Which orbitals give the best lower bound from a few operators: one B–C σ bond and one C–H σ bond of the molecule C₂H₈B₂ (SMILES CBBC)

The molecule C₂H₈B₂ (SMILES CBBC, with its heavy atoms numbered from the left). Bond lengths in Å: C1–B2 1.58; C1–H6 1.09. We keep 4 electrons in 4 atom-centred combinations of RHF/6-31G orbitals, and freeze the other 26. They are 1 = sp(C1→H6), 2 = s(H6), 3 = sp(C1→B2), 4 = sp(B2→C1).

Let a_p and b_p remove an up and a down electron from orbital p, and E_pq = a_p†a_q + b_p†b_q. Then H = Σ h_pq E_pq + ½ Σ (pq|rs) (E_pq E_rs − δ_qr E_ps) is defined by these rounded integrals, with h_pq = h_qp and (pq|rs) = (qp|rs) = (rs|pq). Any others are set to zero. That can drop small repulsion integrals, apart from their mean field, which we add to h. With that and the rounding, this H is only a model of the active space. Energies are in millihartree.
h11 = −1891, h22 = −1474, h33 = −1891, h44 = −1307, h12 = −409, h13 = −131, h14 = −59, h23 = −51, h24 = −50, h34 = −425
(11|11) = 783, (11|22) = 488, (11|33) = 643, (11|44) = 356, (22|22) = 818, (22|33) = 371, (22|44) = 250, (33|33) = 793, (33|44) = 459, (44|44) = 644
(12|12) = 14, (13|13) = 66, (14|14) = 6, (23|23) = 6, (34|34) = 13
(11|12) = −2, (11|13) = 26, (11|14) = 24, (11|23) = 11, (11|24) = −3, (11|34) = −14, (22|12) = 23, (22|13) = 23, (22|14) = 17, (22|23) = −16, (22|34) = −3, (33|12) = −24, (33|13) = 21, (33|14) = 8, (33|23) = 24, (33|24) = −6, (33|34) = 6, (44|12) = −7, (44|13) = 14, (44|14) = −17, (44|23) = 14, (44|24) = −10, (44|34) = 25
(12|13) = 7, (12|23) = −3, (12|34) = 2, (13|14) = −2, (13|23) = −6, (13|34) = 5, (14|34) = −3

E₀ is the lowest energy of this finite-basis H for 4 electrons with total spin 0. ⟨H⟩ is linear in the moments γ_pq = ⟨E_pq⟩ and Γ(pq|rs) = ⟨E_pq E_rs⟩ − δ_qr γ_ps, the spin-free one- and two-electron reduced density matrices (RDMs). As H is real, we can take the state to be real, with γ_pq = γ_qp and Γ(pq|rs) = Γ(rs|pq) = Γ(qp|sr). Minimizing ⟨H⟩ over all values of the moments that meet a chosen set of necessary conditions is a semidefinite program, and gives a lower bound (the variational 2-RDM method, or bootstrap).

Our operators are the excitations E_pq, the triplet excitations M_pq = √6 b_p†a_q, the singlet pairs S_pq = b_q a_p + b_p a_q, the triplet pairs T_pq = √6 a_q a_p, the hole pairs S† and T†, and c_p = √2 a_p and c†. The square roots only clear fractions. Averaging a state over all directions of its spin leaves γ and Γ unchanged, so we always do so, for trial states too. Then γ and Γ determine the averages of our operators' products. Normal ordering gives
⟨E_pq†E_rs⟩ = δ_pr γ_qs + Γ(qp|rs)
⟨M_pq†M_rs⟩ = 3δ_pr γ_qs − Γ(qp|rs) − 2Γ(qs|rp)
⟨S_pq†S_rs⟩ = Γ(pr|qs) + Γ(ps|qr)
For holes, add 2δ_pq w_rs + 2δ_rs w_pq − δ_ps w_rq − δ_rq w_ps to each Γ(pq|rs), where w = δ − γ.

The N-representability conditions that we impose are:
- Sum rules, two for the number of electrons and one for the total spin: Σ γ_pp = 4, Σ_r Γ(pq|rr) = 3γ_pq and Σ_r Γ(pr|rq) = 0.
- Box bounds: 0 ≤ γ_pp ≤ 2, 0 ≤ Γ(pp|qq) ≤ 4, and any other γ is within ±1 and Γ within ±2.
- ⟨A†A⟩ ≥ 0 for each single operator A above.
- The square O†O has ⟨O†O⟩ ≥ 0 for every real combination O of the operators in a chosen basis, so that their moment matrix ⟨A†B⟩ is positive semidefinite. It has a block for each type of operator, and the constant 1 counts as type E. Complete blocks give the P (S, T), Q (S†, T†) and G (E, M) conditions.

This H is small enough to diagonalize, so we do that first. To make a trial state, we take the main kets of the exact lowest state, and optimize and round their amplitudes. This trial state, which we don't normalize, gives an upper bound. In its kets, pq creates the singlet pair a_p†b_q† + a_q†b_p†, and pp creates a_p†b_p†.
ψ = 100|12 33⟩ + 99|12 34⟩ + 92|11 34⟩ + 88|11 33⟩ + 79|22 33⟩ + 71|22 34⟩ + 70|11 44⟩ + 69|12 44⟩ + 46|22 44⟩ + 4|13 24⟩ − 4|13 44⟩ − 4|23 44⟩ − 3|11 22⟩ − 3|13 22⟩ − 3|14 22⟩ + 3|14 33⟩ + 2|24 33⟩
Its energy is U ≈ −5466.652, and its correlation energy, counted from the determinant of its most occupied natural orbitals, is 27. The orbitals hold 1.10, 0.90, 1.15 and 0.85 electrons. By the gap we mean U minus the lower bound, and by a gain or loss a rise or fall of the lower bound. We also solve with complete blocks beforehand, and use that bound and E₀ to judge our progress and decide when to stop.

We start with these operators in the basis:
Complete blocks: S, T
The bound is then −5941.

A complete block is the same condition in any orbitals, but a few operators are not, and nor are the box bounds. We add up to 17 operators in these orbitals, and then start again in localized orbitals and delocalized orbitals that span the same space. To set that budget, we made a first run in each set of orbitals, not shown here. Each could go past 16 operators while its gap was still large, but had to stop once it had 28 or more. They added 19, 17 and 17 respectively. We took the smallest number, but at least 16. At each step we look for single operators or small groups that would rule out the current minimizer, and shortlist them, mainly by cheap estimates that use ψ. We try each candidate by solving again, and keep the one that raises the bound most per operator. Those that we show or work through are picked afterwards: the winner, and a sample that favours large gains and violations. Choices are made before rounding, and ties or very near ties are broken arbitrarily. Gains, losses and computed bounds follow from the rounded gaps, so a very small gain or loss shows as zero. Moments, matrix entries, weights and other diagnostics are each rounded from unrounded values, so they can disagree in the last digits, or show as zero when small. Numbers are computed in floating point unless they are called proved. Proved bounds are rounded outwards, and the windows between them come from the printed numbers, as do percentages. By the minimizer we mean the optimal moments, taken near their analytic centre if they aren't unique.

The dual solution is a certificate: it writes ⟨H⟩ as the bound plus nonnegative terms, such as weighted squares. A term's slack is its value in ψ, so the slacks add up to the gap and show where the bound, or ψ, falls short. In a tight certificate, an operator's square can therefore have a large weight only if the operator nearly annihilates ψ. A certificate's split into squares isn't unique, so squares that we quote in different places can come from different splits. If a square averages to −v at the minimizer, forcing it up to zero should raise the bound by about kv²/2, where k is its stiffness. A new operator often gains more than that, since it allows other squares too. One extra solve gives the stiffness of every square: 1/k = gᵀ(∇²Φ)⁻¹g, where g is the gradient of that average with respect to the independent moments, and Φ = −μ Σ log det is the interior-point solver's barrier, summed over the blocks and scalar inequalities, at the central path's point with μ = gap/200. These estimates can be a poor guide, so we leave them out of a step's table, or its set of worked examples, if that has an estimate far above the gap.

Step 1. The gap is 474. We try 22 candidates, and show 9.
Slack in each block or other part of the certificate, leaving out any that rounds to zero: single operators 123, S 327, T 24.
(a) The minimizer has Γ(12|33) = 1.49 (1.13 in ψ; coefficient −48 in ⟨H⟩, counting every term with this moment), Γ(13|32) = 0.00 (−0.56 in ψ; coefficient −12 in ⟨H⟩), γ33 = 1.00 (1.15 in ψ), Γ(11|33) = 1.48, Γ(13|31) = 0.02, Γ(22|33) = 1.50 and Γ(23|32) = −0.02. For O = M13 + M23,
⟨O†O⟩ = [3γ33 − 2Γ(11|33) − Γ(13|31)] + [3γ33 − 2Γ(22|33) − Γ(23|32)] − 2[2Γ(12|33) + Γ(13|32)] = 0.02 + 0.02 − 5.96 = −5.92, against 0.06 in ψ.
Adding M13 and M23 would give the enlarged matrix the lowest eigenvalue −3.0, whose eigenvector's square has stiffness 120, which suggests a gain of 540, except that a gain can't exceed the gap. They gain 287.
(b) The minimizer has Γ(12|34) = 1.48 (0.92 in ψ; coefficient 4 in ⟨H⟩) and Γ(11|44) = 1.52 (0.96 in ψ). For A = M14 and B = M23,
⟨A†A⟩ = 3γ44 − 2Γ(11|44) − Γ(14|41) = 0
⟨A†B⟩ = −2Γ(12|34) − Γ(14|32) = −2.97, ⟨B†B⟩ = 3γ33 − 2Γ(22|33) − Γ(23|32) = 0
So O = A + B has ⟨O†O⟩ = −5.9, against 0.20 in ψ.
Adding M14 and M23 would give eigenvalue −3.0 and stiffness 210, so we expect 945, except that a gain can't exceed the gap. They gain 370.
(c) The minimizer has Γ(12|43) = 1.51 (0.99 in ψ; coefficient 4 in ⟨H⟩), Γ(22|44) = 1.48 (0.74 in ψ), Γ(13|42) = −0.03 (−0.48 in ψ; coefficient 0 in ⟨H⟩), γ11 = 1.00, γ22 = 1.00 and Γ(24|42) = 0.02. For O = M31 + M42,
⟨O†O⟩ = [3γ11 − 2Γ(11|33) − Γ(13|31)] + [3γ22 − 2Γ(22|44) − Γ(24|42)] − 2[2Γ(12|43) + Γ(13|42)] = 0.02 + 0.02 − 5.98 = −5.94, against 0.07 in ψ.
Adding M31 and M42 would give eigenvalue −3.0 and stiffness 190, so we expect 855, except that a gain can't exceed the gap. They gain 338.
Gains from other candidates: E11, E21 and E43 → 201; E12, E34 and E44 → 245; E22 and E34 → 142; M32 and M41 → 365; M32 and M42 → 366; S34† and S44† → 316.
We keep M14 and M23. The new certificate has M23 in the square of M14 + 0.87 M23, with weight 81.

Step 2. The gap is 103.9. We try 23 candidates, and show 10.
Terms with most slack, taking at most one from each block: the square of S22 + 0.68 S44 + 0.57 S33 + 0.34 S11 + … with weight 29 has 45; the square of T13 − 0.88 T12 − 0.8 T23 + 0.78 T24 + … with weight 42 has 11.
(a) The minimizer has Γ(13|24) = −0.554 (0.00 in ψ; coefficient 0 in ⟨H⟩), Γ(14|23) = −0.58 (0.01 in ψ; coefficient 0 in ⟨H⟩), γ11 = 1.10, γ33 = 1.07, Γ(11|44) = 1.18, Γ(14|41) = −0.64, Γ(22|33) = 1.17 and Γ(23|32) = −0.55. For O = M23 − 0.9 M41,
⟨O†O⟩ = [3γ33 − 2Γ(22|33) − Γ(23|32)] + 0.81[3γ11 − 2Γ(11|44) − Γ(14|41)] + 1.8[2Γ(13|24) + Γ(14|23)] = 1.42 + 1.28 − 3.04 = −0.34, against 3.3 in ψ.
Adding M41 would give eigenvalue −1.3 and stiffness 120, so we expect 101. It gains 32.5.
(b) The minimizer has Γ(13|14) = −0.61 (0.00 in ψ; coefficient −4 in ⟨H⟩) and Γ(14|14) = −0.37 (0.00 in ψ; coefficient 6 in ⟨H⟩). For A = S34†, B = S44† and C = S11†,
⟨A†A⟩ = 2 − γ33 − γ44 + Γ(33|44) + Γ(34|43) = 1.15
⟨A†B⟩ = −2γ34 + 2Γ(34|44) = −1.23, ⟨B†B⟩ = 4 − 4γ44 + 2Γ(44|44) = 0.70
⟨A†C⟩ = 2Γ(13|14) = −1.22, ⟨B†C⟩ = 2Γ(14|14) = −0.75, ⟨C†C⟩ = 4 − 4γ11 + 2Γ(11|11) = 0.89
So O = A + B + 0.9C has ⟨O†O⟩ = −3.4, against 0.50 in ψ.
Adding S11†, S34† and S44† would give eigenvalue −1.2 and stiffness 220, so we expect 158, except that a gain can't exceed the gap. They gain 35.9.
(c) The minimizer has Γ(13|14) = −0.61 (0.00 in ψ; coefficient −4 in ⟨H⟩) and Γ(13|23) = −0.55 (0.01 in ψ; coefficient −12 in ⟨H⟩). For A = M14, B = M23 and C = M31,
⟨A†A⟩ = 3γ44 − 2Γ(11|44) − Γ(14|41) = 1.07
⟨A†B⟩ = −2Γ(12|34) − Γ(14|32) = −1.23, ⟨B†B⟩ = 3γ33 − 2Γ(22|33) − Γ(23|32) = 1.41
⟨A†C⟩ = −3Γ(13|14) = 1.83, ⟨B†C⟩ = −3Γ(13|23) = 1.66, ⟨C†C⟩ = 3γ11 − 2Γ(11|33) − Γ(13|31) = 2.07
So O = A + 0.9B − 0.9C has ⟨O†O⟩ = −4.3, against 1.3 in ψ.
Adding M31 would give eigenvalue −1.6 and stiffness 130, so we expect 166, except that a gain can't exceed the gap. It gains 33.4.
Gains from other candidates: M12 → 8.5; M21 → 7.6; M24 → 3.1; M31 and M41 → 34.0; M32 → 30.5; M32 and M41 → 33.7; M34 → 6.8.
We keep M31, which moves an electron from sp(C1→H6) to sp(C1→B2) and flips its spin. The new certificate has M31 in the square of M14 + 0.94 M23 − 0.06 M31, with weight 80.

Step 3. The gap is 70.5. We try 22 candidates, and show 10.
Slack by part: M 13, S 46, T 12.
Terms with most slack: the square of S13 − 0.9 S23 − 0.83 S44 + 0.72 S14 + … with weight 41 has 25; the square of M14 + 0.94 M23 − 0.06 M31 with weight 80 has 13.
(a) The minimizer has γ33 = 1.04 (1.15 in ψ) and Γ(14|34) = 0.13 (0.01 in ψ; coefficient −6 in ⟨H⟩). For A = M14, B = M23 and C = M43,
⟨A†A⟩ = 3γ44 − 2Γ(11|44) − Γ(14|41) = 1.17
⟨A†B⟩ = −2Γ(12|34) − Γ(14|32) = −1.24, ⟨B†B⟩ = 3γ33 − 2Γ(22|33) − Γ(23|32) = 1.31
⟨A†C⟩ = −3Γ(14|34) = −0.39, ⟨B†C⟩ = −Γ(23|34) − 2Γ(24|33) = −0.65, ⟨C†C⟩ = 3γ33 − 2Γ(33|44) − Γ(34|43) = 1.34
So O = A + B + 0.6C has ⟨O†O⟩ = −0.77, against 0.76 in ψ.
Adding M43 would give eigenvalue −0.34 and stiffness 52, so we expect 3.0. It gains 5.6.
(b) The minimizer has Γ(12|41) = −0.33 (0.00 in ψ; coefficient 0 in ⟨H⟩) and Γ(11|13) = −0.20 (−0.01 in ψ; coefficient 52 in ⟨H⟩). For A = M11, B = M42, C = M21 and D = M31,
⟨A†A⟩ = 3γ11 − 3Γ(11|11) = 1.46
⟨A†B⟩ = −Γ(11|24) − 2Γ(12|41) = 0.78, ⟨B†B⟩ = 3γ22 − 2Γ(22|44) − Γ(24|42) = 1.14
⟨A†C⟩ = −3Γ(11|12) = −1.69, ⟨B†C⟩ = −3Γ(12|42) = 0.32, ⟨C†C⟩ = 3γ11 − 2Γ(11|22) − Γ(12|21) = 1.40
⟨A†D⟩ = −3Γ(11|13) = 0.60, ⟨B†D⟩ = −2Γ(12|43) − Γ(13|42) = −1.75, ⟨C†D⟩ = −2Γ(11|23) − Γ(12|31) = 0.46, ⟨D†D⟩ = 3γ11 − 2Γ(11|33) − Γ(13|31) = 2.01
So O = A − B + 0.9C − 0.8D has ⟨O†O⟩ = −4.6, against 0.23 in ψ.
Adding M11, M21 and M42 would give eigenvalue −1.9 and stiffness 10, so we expect 18. They gain 29.4, and separately they gain 6.2, 4.4 and 2.4.
Gains from other candidates: M11 → 6.2; M11 and M21 → 10.9; M12 → 5.9; M33 and M43 → 8.0; M41 → 0.6; M44 → 6.1; S12† and S22† → 17.9; S14†, S34† and S44† → 15.2.
We keep M11, M21 and M42. The operator M11 + 0.9 M21 puts an electron into the bonding combination of sp(C1→H6) and s(H6), φ1 + 0.9φ2 (where φ_p is orbital p), which already holds 1.98 electrons. So its square averages to only 0.051 in ψ, against 1.8 for M11 alone. The new certificate has M11 in the square of M21 + 0.83 M11 − 0.2 M14 − 0.11 M23 + …, with weight 44, and its cross terms with M11 supply 44 of the coefficient 48 of Γ(11|14) in ⟨H⟩.

In tables, O combines the new operators, and perhaps some already in the basis, so that its square has a negative average at the minimizer.

Steps 4 to 10, showing only what we keep:
step | gap | add | O | ⟨O†O⟩ | in ψ | gain
4 | 41.1 | M12 | M12 + 0.8 M31 + 0.8 M42 − 0.7 M11 | −0.27 | 0.051 | 7.4
5 | 33.7 | M32 | M32 + 0.7 M42 | −0.12 | 0.048 | 2.7
6 | 31.0 | M24 | M14 + 0.7 M24 | −0.16 | 0.072 | 3.2
7 | 27.83 | E22, E33, E34 | E33 − 0.7 E34 − 0.5 E22 | −0.13 | 0.12 | 8.03
8 | 19.80 | E43, E44 | E33 − 0.7 E34 − 0.7 E44 + 0.5 E43 − 0.4 E22 | −0.087 | 0.076 | 7.15
9 | 12.65 | 1 | E33 + E44 − 2 | −0.020 | 0.0014 | 2.85
10 | 9.80 | M33, M34 | M14 + M34 + 0.7 M23 − 0.7 M33 | −0.45 | 0.093 | 3.19

With 17 operators added, the bound is −5473.26 and the gap is 6.61.

The sum-of-squares certificate for the conditions that we chose, rounded to rational numbers and verified in exact arithmetic, proves E₀ ≥ −5473.27. These are some of its main squares:
weight | operator | slack
159 | S11 − 0.74 S12 − 0.24 S22 + 0.1 S33 + … | 0.9
123 | M11 − 0.88 M12 + 0.4 M21 − 0.09 M14 + … | 0.5
122 | S34 − 0.62 S44 − 0.56 S33 − 0.16 S23 + … | 0.2
The operator S11 − 1.1 S12 takes an electron from the antibonding combination of sp(C1→H6) and s(H6), φ1 − 1.1φ2, which holds only 0.018 electrons. So its square averages to only 0.034 in ψ, against 1.0 for S11 alone.
The operator M12 − 0.9 M11 takes an electron from the antibonding combination of s(H6) and sp(C1→H6), φ2 − 0.9φ1, which holds only 0.018 electrons. So its square averages to only 0.051 in ψ, against 1.0 for M12 alone.
The operator S34 − 0.9 S33 takes an electron from the antibonding combination of sp(B2→C1) and sp(C1→B2), φ4 − 0.9φ3, which holds only 0.015 electrons. So its square averages to only 0.009 in ψ, against 1.1 for S34 alone.

With the trial state, we have proved −5473.27 ≤ E₀ ≤ −5466.65, a window of 6.62, or 25% of ψ's correlation energy. Our earlier diagonalization gave E₀ ≈ −5466.83, so the lower bound is off by 6.44 and the upper by 0.18.

Now take localized orbitals. In terms of the first set of orbitals χ, they are:
1 = σ(C1–H6) ≈ 0.74χ1 + 0.67χ2
2 = σ(C1–B2) ≈ 0.76χ3 + 0.65χ4
3 = σ*(C1–B2) ≈ 0.65χ3 − 0.76χ4
4 = σ*(C1–H6) ≈ 0.67χ1 − 0.74χ2
The integrals are rounded afresh, so E₀ may change a little:
h11 = −2110, h22 = −2062, h33 = −1135, h44 = −1256, h12 = −145, h13 = −45, h14 = −167, h23 = −225, h24 = −48, h34 = −36
(11|11) = 676, (11|22) = 406, (11|33) = 391, (11|44) = 632, (22|22) = 643, (22|33) = 576, (22|44) = 417, (33|33) = 561, (33|44) = 404, (44|44) = 638
(12|12) = 19, (13|13) = 17, (14|14) = 158, (23|23) = 130, (24|24) = 21, (34|34) = 19
(11|12) = 23, (11|13) = 7, (11|14) = −8, (11|23) = 98, (11|24) = 25, (11|34) = 5, (22|12) = 16, (22|13) = 23, (22|14) = 96, (22|23) = 44, (22|24) = 3, (33|12) = 10, (33|13) = 17, (33|14) = 95, (33|23) = 26, (33|34) = −4, (44|12) = 15, (44|13) = 3, (44|14) = −11, (44|23) = 107, (44|24) = 17, (44|34) = −2
(12|13) = 15, (12|14) = 6, (12|23) = 8, (12|24) = 18, (12|34) = 15, (13|14) = 4, (13|23) = −3, (13|24) = 14, (13|34) = 15, (14|23) = 43, (14|24) = −5, (14|34) = −5, (23|24) = 2, (23|34) = −4, (24|34) = 18

As before, we first diagonalize H, solve with complete blocks, and make a trial state:
ψ = 100|11 22⟩ − 9|22 44⟩ − 7|11 33⟩ − |11 44⟩ + |12 34⟩ − |12 44⟩ − |14 23⟩ + |33 44⟩
Its energy is U ≈ −5465.918, and its correlation energy, counted from its first ket, is 27. The orbitals hold 1.98, 1.99, 0.01 and 0.02 electrons.

With the same starting basis, the bound is −5567.6.

Step 1. The gap is 101.7. We try 22 candidates, and show 9.
Slack by part: single operators 3, S 82, T 17.
The off-diagonal moments that lower the minimizer's energy most, relative to ψ, are Γ(11|12) = −1.33 (0.00 in ψ; coefficient 46 in ⟨H⟩), Γ(11|23) = −0.20 (0.00 in ψ; coefficient 196 in ⟨H⟩) and Γ(12|12) = −1.94 (0.00 in ψ; coefficient 19 in ⟨H⟩).
add | O | ⟨O†O⟩ | in ψ | gain
E12, E21 | E12 + E21 | −3.8 | 0.03 | 33.3
M11, M14 | M14 + 0.9 M11 | −0.49 | 0.053 | 8.6
M12, M21 | M12 − M21 | −12 | 0.1 | 34.0
M12, M22 | M12 + M22 | −8.0 | 0.04 | 9.8
M14, M22 | M14 − M22 | −0.49 | 0.054 | 9.1
S11†, S12† | S11† + S12† | −5.3 | 0.03 | 9.5
S11†, S14† | S11† − 0.9 S14† | −0.39 | 0.034 | 11.8
S11†, S22† | S11† + S22† | −7.7 | 0.06 | 33.9
S12†, S22† | S12† − S22† | −5.2 | 0.02 | 9.6
We keep M12 and M21. Since M12 puts an electron into the nearly full σ(C1–H6), it nearly annihilates ψ, and its square averages to only 0.048 there. The new certificate has M12 in the square of M12 − 0.13 M21, with weight 24, and its cross terms with M12 supply all of the coefficient 19 of Γ(12|12) in ⟨H⟩.

Step 2. The gap is 67.7. We try 23 candidates, and show 8.
Terms with most slack: the square of S24 + 0.47 S23 + 0.42 S13 + 0.35 S34 + … with weight 114 has 29; the square of T34 − 0.41 T14 + 0.29 T24 − 0.27 T23 + … with weight 83 has 12.
(a) The minimizer has Γ(14|22) = −0.11 (0.00 in ψ; coefficient 192 in ⟨H⟩), Γ(12|24) = −0.11 (0.00 in ψ; coefficient 36 in ⟨H⟩), γ11 = 1.96, γ14 = 0.007, γ44 = 0.05, Γ(11|22) = 3.90, Γ(12|21) = −1.92, Γ(22|44) = 0.03 and Γ(24|42) = 0.00. For O = M21 − 0.9 M24,
⟨O†O⟩ = [3γ11 − 2Γ(11|22) − Γ(12|21)] + 0.81[3γ44 − 2Γ(22|44) − Γ(24|42)] − 1.8[3γ14 − Γ(12|24) − 2Γ(14|22)] = 0.00 + 0.07 − 0.63 = −0.56, against 0.034 in ψ.
Adding M24 would give eigenvalue −0.36 and stiffness 130, so we expect 8.4. It gains 14.5.
(b) The minimizer has Γ(12|14) = 0.15 (0.00 in ψ; coefficient 12 in ⟨H⟩), Γ(11|44) = 0.03 and Γ(14|41) = −0.01. For O = M21 + 0.9 M14,
⟨O†O⟩ = [3γ11 − 2Γ(11|22) − Γ(12|21)] + 0.81[3γ44 − 2Γ(11|44) − Γ(14|41)] − 5.4Γ(12|14) = 0.00 + 0.08 − 0.81 = −0.73, against 0.070 in ψ.
Adding M14 would give eigenvalue −0.44 and stiffness 18, so we expect 1.7. It gains 4.4.
Gains from other candidates: E11, E12 and E22 → 10.1; E11, E21 and E22 → 10.3; M11 → 8.7; M22 → 8.6; S12† and S22† → 8.2; S12† and S24† → 9.9.
We keep M24, which moves an electron from σ*(C1–H6) to σ(C1–B2) and flips its spin. Since M24 puts an electron into the nearly full σ(C1–B2), it nearly annihilates ψ, and its square averages to only 0.0041 there. The new certificate has M24 in the square of M21 − 0.69 M24 + 0.27 M12, with weight 44, and its cross terms with M24 supply 120 of the coefficient 192 of Γ(14|22) in ⟨H⟩.

Steps 3 to 10, showing only what we keep:
step | gap | add | O | ⟨O†O⟩ | in ψ | gain
3 | 53.2 | M11 | M11 − M12 | −5.8 | 0.04 | 15.4
4 | 37.8 | M23 | M11 − 0.9 M23 | −0.39 | 0.029 | 7.1
5 | 30.7 | E14, E23, E32, E41 | E14 + E23 + 0.3 E32 + 0.3 E41 | −0.48 | 0.15 | 18.2
6 | 12.53 | M13 | M13 − M21 | −0.42 | 0.033 | 2.01
7 | 10.52 | M14 | M21 − 0.9 M14 | −0.31 | 0.070 | 1.42
8 | 9.10 | M32, M41 | M14 + M23 − 0.1 M32 − 0.1 M41 | −0.079 | 0.0030 | 1.70
9 | 7.40 | S11†, S44† | S11† + 0.1 S44† | −0.029 | 0.0004 | 1.82
10 | 5.58 | S22†, S33† | S22† + 0.9 S11† + 0.1 S33† + 0.1 S44† | −0.085 | 0.0039 | 1.64

With 17 operators added, the bound is −5469.86 and the gap is 3.94.

The sum-of-squares certificate for the conditions that we chose, rounded to rational numbers and verified in exact arithmetic, proves E₀ ≥ −5469.87. These are some of its main squares:
weight | operator | slack
376 | E23 + 0.1 E14 + 0.08 E32 + 0.05 E41 | 0.17
297 | E14 + 0.1 E41 + 0.04 E32 | 0.16
61 | M14 + 0.49 M11 + 0.15 M13 − 0.1 M12 + … | 0.27
To see why E23 and E32 go together, note that E23|11 33⟩ = E32|11 22⟩. These kets have amplitudes −7 and 100 in ψ, so they cancel in E23 + 0.07 E32. Its square averages to 0.0018 in ψ, against 0.012 for E23 alone.

With the trial state, we have proved −5469.87 ≤ E₀ ≤ −5465.91, a window of 3.96, or 15% of ψ's correlation energy. Our earlier diagonalization gave E₀ ≈ −5466.25, so the lower bound is off by 3.62 and the upper by 0.34.

Now take delocalized orbitals. In terms of the first set of orbitals χ, they are:
1 = σ(C1–H6) + σ(C1–B2) ≈ 0.53χ1 + 0.49χ2 + 0.51χ3 + 0.46χ4
2 = σ(C1–H6) − σ(C1–B2) ≈ 0.51χ1 + 0.45χ2 − 0.56χ3 − 0.46χ4
3 = σ*(C1–B2) + σ*(C1–H6) ≈ 0.44χ1 − 0.46χ2 + 0.50χ3 − 0.58χ4
4 = σ*(C1–B2) − σ*(C1–H6) ≈ −0.51χ1 + 0.58χ2 + 0.41χ3 − 0.49χ4
The integrals are rounded afresh, so E₀ may change a little:
h11 = −2232, h22 = −1940, h33 = −1221, h44 = −1170, h12 = −14, h13 = −242, h23 = 52, h24 = 146, h34 = 66
(11|11) = 593, (11|22) = 512, (11|33) = 529, (11|44) = 505, (22|22) = 513, (22|33) = 477, (22|44) = 506, (33|33) = 511, (33|44) = 480, (44|44) = 536
(12|12) = 126, (13|13) = 107, (14|14) = 49, (23|23) = 59, (24|24) = 111, (34|34) = 96
(11|12) = 18, (11|13) = 95, (11|14) = 5, (11|23) = −25, (11|24) = −31, (11|34) = −33, (22|12) = −4, (22|13) = 50, (22|14) = 6, (22|23) = −14, (22|24) = −53, (22|34) = −9, (33|12) = −11, (33|13) = 76, (33|14) = −3, (33|23) = −8, (33|24) = −24, (33|34) = −5, (44|12) = 24, (44|13) = 52, (44|14) = 14, (44|23) = −27, (44|24) = −63, (44|34) = −31
(12|13) = −11, (12|14) = 32, (12|23) = −47, (12|24) = 16, (12|34) = −98, (13|14) = −17, (13|23) = −6, (13|24) = −76, (13|34) = 2, (14|23) = −47, (14|24) = 19, (14|34) = −39, (23|34) = 53, (24|34) = −14

As before, we first diagonalize H, solve with complete blocks, and make a trial state:
ψ = 500|11 22⟩ − 33|11 44⟩ − 28|22 33⟩ − 19|11 33⟩ − 16|12 34⟩ − 12|22 44⟩ + 6|12 44⟩ + 5|13 24⟩ + 5|22 34⟩ + 4|33 44⟩
Its energy is U ≈ −5469.218, and its correlation energy, counted from its first ket, is 27. The orbitals hold 1.99, 1.98, 0.02 and 0.02 electrons, each rounded separately.

With the same starting basis, the bound is −5814.

Step 1. The gap is 345. We try 22 candidates, and show 10.
Terms with most slack: the square of S22 + 0.94 S11 + 0.31 S33 + 0.23 S44 + … with weight 36 has 256.
(a) The minimizer has Γ(12|12) = −1.97 (0.01 in ψ; coefficient 126 in ⟨H⟩), γ11 = 1.98, γ22 = 1.97 and Γ(12|21) = −1.96. For O = E12 + E21,
⟨O†O⟩ = [γ22 + Γ(12|21)] + [γ11 + Γ(12|21)] + 2Γ(12|12) = 0.01 + 0.02 − 3.94 = −3.91, against 0.06 in ψ.
Adding E12 and E21 gains 249.
(b) The minimizer has Γ(11|11) = 1.96 and Γ(22|22) = 1.97. For O = S11† + S22†,
⟨O†O⟩ = [4 − 4γ11 + 2Γ(11|11)] + [4 − 4γ22 + 2Γ(22|22)] + 4Γ(12|12) = 0.00 + 0.06 − 7.88 = −7.82, against 0.07 in ψ.
Adding S11† and S22† gains 247.
Gains from other candidates: E11, E12 and E21 → 282; E11, E12 and E22 → 51; E12, E21 and E22 → 281; M11 and M12 → 50; M12 and M21 → 248; M12 and M22 → 50; M21 and M22 → 50; S13† and S22† → 19.
We keep E12 and E21.

Step 2. The gap is 95.6. We try 23 candidates, and show 10.
Slack by part: E 4, S 78, T 14.
(a) The minimizer has Γ(11|12) = −0.98 (0.00 in ψ; coefficient 36 in ⟨H⟩), γ11 = 1.97, γ12 = 0.00, γ22 = 1.95, Γ(11|11) = 1.93, Γ(11|22) = 3.89 and Γ(12|21) = −1.93. For O = M11 − M12,
⟨O†O⟩ = [3γ11 − 3Γ(11|11)] + [3γ22 − 2Γ(11|22) − Γ(12|21)] − 2[3γ12 − 3Γ(11|12)] = 0.12 + 0.00 − 5.88 = −5.76, against 0.05 in ψ.
Adding M11 and M12 gains 38.0.
(b) The minimizer has Γ(12|12) = −0.03. For O = E12 + E21 + 0.4 E11,
⟨O†O⟩ = [γ22 + Γ(12|21)] + [γ11 + Γ(12|21)] + 0.16[γ11 + Γ(11|11)] + 2Γ(12|12) + 0.8[γ12 + Γ(11|12)] + 0.8Γ(11|12) = 0.02 + 0.04 + 0.62 − 0.06 − 0.78 − 0.78 = −0.94, against 0.69 in ψ.
Adding E11 gains 32.7.
(c) The minimizer has γ23 = 0.145 (0.00 in ψ; coefficient 104 in ⟨H⟩), γ33 = 0.05, Γ(12|31) = −0.069 and Γ(13|31) = −0.01. For O = E12 − 0.9 E13,
⟨O†O⟩ = [γ22 + Γ(12|21)] + 0.81[γ33 + Γ(13|31)] − 1.8[γ23 + Γ(12|31)] = 0.020 + 0.032 − 0.137 = −0.085, against 0.029 in ψ.
Adding E13 gains 2.3.
Gains from other candidates: E22 → 31.9; E23 → 12.5; E24 → 1.4; M12 and M22 → 38.2; M21 and M22 → 37.6; S11† and S12† → 37.5; S12† and S22† → 37.8.
We keep E11. The new certificate has E11 in the square of E12 + 0.46 E21 + 0.11 E11, with weight 133.

Step 3. The gap is 62.9. We try 22 candidates, and show 11.
Terms with most slack: the square of S13 + 0.64 S24 − 0.32 S23 − 0.26 S14 + … with weight 131 has 23; the square of E12 + 0.46 E21 + 0.11 E11 with weight 133 has 10.
(a) The minimizer has Γ(12|34) = 0.044 (0.009 in ψ; coefficient −196 in ⟨H⟩), Γ(34|43) = −0.022 (0.005 in ψ; coefficient 96 in ⟨H⟩), γ11 = 1.963, γ44 = 0.040 and Γ(12|21) = −1.917. For O = E34 − 0.7 E21,
⟨O†O⟩ = [γ44 + Γ(34|43)] + 0.49[γ11 + Γ(12|21)] − 1.4Γ(12|34) = 0.018 + 0.023 − 0.062 = −0.021, against 0.020 in ψ.
Adding E34 would give eigenvalue −0.023 and stiffness 3100, so we expect 0.8. It gains 1.1.
(b) The minimizer has Γ(11|12) = −0.27 (0.00 in ψ; coefficient 36 in ⟨H⟩), Γ(12|22) = 0.27 (0.00 in ψ; coefficient −8 in ⟨H⟩), γ12 = −0.01, γ22 = 1.94, Γ(11|11) = 1.93, Γ(11|22) = 3.87 and Γ(22|22) = 1.91. For O = E12 + 0.7 E11 − 0.7 E22,
⟨O†O⟩ = [γ22 + Γ(12|21)] + 0.49[γ11 + Γ(11|11)] + 0.49[γ22 + Γ(22|22)] + 1.4[γ12 + Γ(11|12)] − 1.4Γ(12|22) − 0.98Γ(11|22) = 0.02 + 1.91 + 1.89 − 0.39 − 0.38 − 3.79 = −0.74, against 0.033 in ψ.
Adding E22 would give eigenvalue −0.52 and stiffness 42, so we expect 5.7. It gains 5.9.
(c) The minimizer has Γ(12|32) = 0.18 (0.00 in ψ; coefficient −94 in ⟨H⟩), γ33 = 0.05 and Γ(23|32) = 0.01. For O = E12 − 0.9 E23,
⟨O†O⟩ = [γ22 + Γ(12|21)] + 0.81[γ33 + Γ(23|32)] − 1.8Γ(12|32) = 0.02 + 0.05 − 0.32 = −0.25, against 0.022 in ψ.
Adding E23 would give eigenvalue −0.19 and stiffness 660, so we expect 12. It gains 13.3.
Gains from other candidates: the constant → 5.3; E43 → 1.3; M12 and M23 → 7.5; M21 and M22 → 4.9; S12† and S22† → 5.2; S12†, S22† and S23† → 14.1; S12† and S23† → 6.5; S13† and S22† → 7.1.
We keep E23.

Steps 4 to 11, showing only what we keep:
step | gap | add | O | ⟨O†O⟩ | in ψ | gain
4 | 49.6 | E22 | E12 + 0.7 E11 − 0.7 E22 | −0.81 | 0.033 | 8.2
5 | 41.4 | E13, E42 | E13 − 0.2 E42 | −0.083 | 0.050 | 14.2
6 | 27.20 | E14 | E14 + 0.8 E21 | −0.12 | 0.017 | 5.07
7 | 22.13 | E31 | E13 + 0.1 E31 − 0.1 E42 | −0.022 | 0.0088 | 5.36
8 | 16.77 | E24 | E12 + E24 | −0.070 | 0.033 | 3.87
9 | 12.90 | E32, E41 | E14 − E23 − 0.1 E32 + 0.1 E41 | −0.042 | 0.0094 | 6.23
10 | 6.67 | E43 | E21 + 0.8 E12 − 0.8 E43 | −0.013 | 0.019 | 1.00
11 | 5.67 | S11†, S22†, S33†, S44† | S11† + S22† + 0.1 S33† + 0.1 S44† | −0.12 | 0.001 | 1.26

With 17 operators added, the bound is −5473.63 and the gap is 4.41.

The sum-of-squares certificate for the conditions that we chose, rounded to rational numbers and verified in exact arithmetic, proves E₀ ≥ −5473.64. These are some of its main squares:
weight | operator | slack
270 | E13 − 0.68 E24 − 0.15 E14 − 0.14 E23 + … | 0.24
259 | S34 − 0.1 S14 − 0.09 S12 + 0.05 S23 + … | 0.19
129 | S33 + 0.19 S24 + 0.18 S44 + 0.09 S23 + … | 0.31

With the trial state, we have proved −5473.64 ≤ E₀ ≤ −5469.21, a window of 4.43, or 16% of ψ's correlation energy. Our earlier diagonalization gave E₀ ≈ −5469.28, so the lower bound is off by 4.36 and the upper by 0.07.

Each set of orbitals has its own trial state, and complete blocks would leave them gaps of 0.964, 1.082 and 0.821. So to compare them, we give how far each gap is above that:
operators added, at most | atom-centred orbitals | localized orbitals | delocalized orbitals
0 | 473 | 100.6 | 344
3 | 69.5 | 52.1 | 62.1
7 | 32.7 | 29.6 | 26.38
10 | 26.87 | 9.44 | 12.08
14 | 11.69 | 6.32 | 4.85
17 | 5.65 | 2.86 | 3.59